Choosing moments to bound the energy of a Möbius ladder with 4 rungs in the Hubbard model

The eight sites have one orbital each, and the 12 bonds are 1–2–…–8, 1–5, 1–8, 2–6, 3–7 and 4–8. The Hamiltonian is H = −t Σ hᵢⱼ + U Σ nᵢ↑nᵢ↓, where hᵢⱼ = Σσ (c†ᵢσ cⱼσ + h.c.) hops along a bond. Here t = 1 and U = 2, so energies are in units of t.

E₀ is the lowest energy of this finite lattice model with four electrons. Which of eight families of constraints raise a lower bound on it most cheaply?

Bounds are rounded outwards (lower ones down, upper ones up, after a tiny safety margin that can shift even round values). Unless stated otherwise, gaps and percentages come from the printed numbers.

The one-electron levels are −3, −1 (twice), −0.414 (twice), 1 and 2.414 (twice), so four free electrons leave an open shell, with two in the two orbitals at −1, at a total of −8.00. With the interaction, the best determinant found, which breaks spin symmetry with |n↑ − n↓| up to 0.28, gives E₀ ≤ −7.2855, and a Lanczos vector of spin 0 over 784 determinants gives E₀ ≤ −7.4312. Their difference, 0.1457, serves as the correlation energy.

A ground state makes the matrix ⟨A†B⟩ positive semidefinite for A, B in any list of operators, and has ⟨A†(Σnᵢ − 4)⟩ = 0, so the least ⟨H⟩ under these conditions is a lower bound. The first list has 1, cᵢσ, nᵢ, nᵢ↑nᵢ↓, cᵢ↑cᵢ↓, the spins Sᵢ and their adjoints. Averaging over spin rotations and the 16 permutations of the sites that preserve H leaves 26 unknown moments, and the bound is −8.0001, which up to rounding is no better than dropping the interaction.

At site 1 the equations of motion are
  [c₁↑, H] = −c₂↑ − c₅↑ − c₈↑ + 2n₁↓c₁↑,
  [n₁↓c₁↑, H] = 2n₁↓c₁↑ − (n₁↓c₂↑ − S⁻₁c₂↓ + c†₂↓c₁↑c₁↓) − (n₁↓c₅↑ − S⁻₁c₅↓ + c†₅↓c₁↑c₁↓) − (n₁↓c₈↑ − S⁻₁c₈↓ + c†₈↓c₁↑c₁↓).
They suggest some of these eight candidates, each taken together with adjoints, spin-rotated images and i ↔ j:
- Hubbard operators: nᵢ↓cᵢ↑ on the 8 sites
- bond hops: c†ᵢσ cⱼσ′ on the 12 bonds
- spin-dressed electrons: Sᶻᵢcⱼ↑ + S⁻ᵢcⱼ↓ on the 12 bonds
- pair-dressed holes: c†ⱼ↓cᵢ↑cᵢ↓ on the 12 bonds
- assisted hops: Σσ (nᵢ,−σ − ½)c†ᵢσ cⱼσ on the 12 bonds
- distant spin dressings: Sᶻᵢcₖ↑ + S⁻ᵢcₖ↓ on the 16 pairs i, k two bonds apart
- three-site density matrices: ρ ⪰ 0 on the 24 connected triples
- stationarity conditions: ⟨[H, A†B]⟩ = 0, true of any eigenstate, for A and B of the form cᵢ↑ or nᵢ↓cᵢ↑

Each round tries every candidate left. The table gives the share of the remaining gap that it closes, and in brackets the moments that it adds. Of those that close at least 2% and a third of the round's largest share, the best per added moment is kept. A row ends when its family is kept. We stop after six rounds. Figures for sets whose bounds aren't printed use unrounded values.

candidate | round 1 | round 2 | round 3 | round 4 | round 5 | round 6
Hubbard operators | 28% (8)
bond hops | 15% (43) | 3% (41) | 3% (36) | 1% (29) | 1% (22) | 11% (22)
spin-dressed electrons | 0% (34) | 51% (39)
pair-dressed holes | 19% (31) | 11% (38) | 7% (59) | 4% (79) | 9% (61)
assisted hops | 4% (71) | 13% (65) | 5% (65) | 3% (65) | 0.3% (36) | 4% (36)
distant spin dressings | 0% (52) | 72% (57) | 82% (81)
three-site density matrices | 18% (118) | 48% (110) | 33% (92) | 10% (86)
stationarity conditions | 0% (4) | 0% (4) | 0% (4) | 0% (4) | 0.3% (2) | 0.3% (2)

round | added | moments | largest block | seconds for the kept set | E₀ ≥ | gap/correlation energy
1 | Hubbard operators | 34 | 4 | 0.03 | −7.8406 | 281%
2 | spin-dressed electrons | 73 | 10 | 0.08 | −7.6323 | 138%
3 | distant spin dressings | 154 | 18 | 0.2 | −7.4675 | 25%
4 | three-site density matrices | 240 | 18 | 0.3 | −7.4640 | 23%
5 | pair-dressed holes | 301 | 24 | 0.4 | −7.4611 | 21%
6 | bond hops | 323 | 24 | 0.5 | −7.4579 | 18%

The distant spin dressings work together with the Hubbard operators: they raise the bound by under 0.001 in round 1, but by 0.293 in round 2. Once the distant spin dressings are in, the gain from three-site density matrices falls from 0.066 to 0.0035. Leaving one family out of the final set multiplies its gap by 2.3 (Hubbard operators), 3.0 (spin-dressed electrons), 4.8 (distant spin dressings), 1.26 (three-site density matrices), 1.21 (pair-dressed holes) and 1.12 (bond hops).

Here are some uncertified moments of the optima found, beside the symmetry-averaged trial state's. Spin correlations are left out where the energy needn't fix them yet.

moment | round 1 | round 2 | round 6 | trial state
⟨n₁↑n₁↓⟩ | 0.009 | 0.018 | 0.025 | 0.027
⟨h₁₂⟩ | 0.498 | 0.503 | 0.498 | 0.490
⟨h₁₅⟩ | 1.000 | 0.973 | 0.969 | 0.984
⟨S₁·S₂⟩ | – | −0.042 | −0.069 | −0.075
⟨S₁·S₅⟩ | – | −0.065 | −0.076 | −0.074

The mean occupations per one-electron orbital, each rounded on its own, are:

level | round 1 | round 2 | round 6 | trial state
−3.000 | 1.992 | 1.981 | 1.966 | 1.964
−1.000 | 1.004 | 0.981 | 0.980 | 0.994
−0.414 | 0.000 | 0.026 | 0.028 | 0.013
1.000 | 0.000 | 0.004 | 0.012 | 0.015
2.414 | 0.000 | 0.001 | 0.002 | 0.004

With the multipliers checked in interval arithmetic, the families kept give −7.4579 ≤ E₀ ≤ −7.4312. For other values of U, here is the bracket with the first list and Hubbard operators, and the share of it that one more family closes.

U | −8 | −2 | 1 | 4 | 8 | 16
E₀ ≤ | −18.541 | −9.728 | −7.675 | −7.091 | −6.719 | −6.407
E₀ ≥ | −19.232 | −10.232 | −7.916 | −7.714 | −7.536 | −7.348
bond hops | 0% | 0% | 2% | 4% | 5% | 6%
spin-dressed electrons | 16% | 16% | 52% | 50% | 47% | 45%
pair-dressed holes | 11% | 8% | 11% | 11% | 10% | 7%
assisted hops | 0% | 0.1% | 11% | 12% | 13% | 14%
distant spin dressings | 6% | 30% | 74% | 65% | 53% | 39%
three-site density matrices | 46% | 26% | 52% | 43% | 38% | 30%
stationarity conditions | 0% | 0% | 0% | 0% | 0% | 0%